Is there a bond in the 14rπ state of OH⁸⁺?

An electron in ℝ³ has H = −½Δ − 8/r_A − 1/r_B in atomic units, with A and B fixed R apart. In ξ = (r_A+r_B)/R and η = (r_B−r_A)/R, the level that becomes 14r in the united atom, 14rπ, has axial angular momentum m = 1, no node in ξ and 12 nodes in η. With its energy E(R), does W = E + 8/R have a well, or dip under its limit at infinite R?

Bounds are rounded outwards (lower ones down, upper ones up), with the well's depth rounded down.

The levels 2pπ, 3dπ, … differ only in η nodes and never cross. At large R the first 12 go to A's n = 2 to 13, so 14rπ ends at −8/49 on A, with n = 14 and parabolic numbers n₁ = 0, n₂ = 12. There W ≈ −8/49 + 7/R − 63/(2R²) − 1024/R³ (uncertified), which repels at long range through the charges 1 and 7 of the fragments.

With E = −2p²/R², 2r_Ar_B(H−E) is the sum of X = −∂(ξ²−1)∂ + 1/(ξ²−1) + p²(ξ²−1) − 9Rξ on ξ > 1 and Y = −∂(1−η²)∂ + 1/(1−η²) + p²(1−η²) − 7Rη on |η| < 1. X's lowest eigenvalue α and Y's 13th β grow with p and cancel at the level, so 14rπ lies above a trial energy exactly when α + β > 0 there. On Laguerre and Legendre series, X and Y are diagonal plus a sum of squares. Dropping the squares beyond a cut gives exact floors under α and β, and zeroing the coefficients beyond it gives ceilings.
An uncertified scan of the curve suggests three distances, and their energies the trial value W = −0.124997, where p² = 4R + 0.0624985R²:
R = 100, p² ≈ 1025.0: α ≥ −802 and β ≥ 807, so α + β ≥ 5.
R = 110, p² ≈ 1196.2: α ≤ −881.1276 and β ≤ 881.1267, so α + β ≤ −0.0009.
R = 120, p² ≈ 1380.0: α ≥ −961.1997 and β ≥ 961.2003, so α + β ≥ 0.0006.
So W is under −0.124997 at 110 but above it at 100 and 120, and has a minimum between. Shorter cuts at N Laguerre and L Legendre terms show how many that takes:
N | L | W(100) ≥ | W(110) ≤ | W(120) ≥ | well? | time
2 | 38 | −0.1362094 | −0.1219896 | −0.2106336 | undecided | 30 ms
2 | 41 | −0.1323854 | −0.1249024 | −0.1426507 | undecided | 30 ms
3 | 41 | −0.1242057 | −0.1249964 | −0.1250637 | undecided | 30 ms
3 | 45 | −0.1231149 | −0.1249964 | −0.1250637 | undecided | 30 ms
4 | 49 | −0.1230689 | −0.1249980 | −0.1249967 | yes | 30 ms
5 | 53 | −0.1230686 | −0.1249980 | −0.1249964 | yes | 40 ms

Closer triples narrow it. W(104) is at least 0.00073 under W(102) and 7.7×10⁻⁷ under W(106). W(103.4) is at least 3.1×10⁻⁵ under W(103.2) and 8.6×10⁻⁸ under W(103.6). W(103.26) is at least 8.0×10⁻⁶ under W(103.24) and 8.8×10⁻⁹ under W(103.28). So a minimum lies within 0.02 of 103.26, where W ≤ −0.12500039.

Here are more enclosures along 14rπ. The kinetic energy T, and W's slope, which the virial theorem gives as −(W+T)/R from unrounded values, are uncertified.
R | E | W + 8/49 | T | slope
62 | [−0.2188, −0.2187] | [0.0734, 0.0736] | 0.160 | −0.0011
83 | [−0.2073, −0.2072] | [0.0523, 0.0525] | 0.180 | −0.00084
104 | [−0.2019232, −0.2019231] | [0.0382651, 0.0382653] | 0.125 | 4.2×10⁻⁷
139 | [−0.1825495, −0.1825494] | [0.0382697, 0.0382699] | 0.125 | −6×10⁻¹⁰

The product RE falls as R grows, so a floor under E at one R also bounds W a little way inwards. But that gives away about T times the relative length of each step, and 1500 steps didn't prove a floor within the well's depth of its bottom.

So W reaches −0.12500039 or less; no floor between the points is proved here. Leaving the well outwards costs at least 4.88×10⁻⁶ hartree, as W(139) ≥ −0.12499551.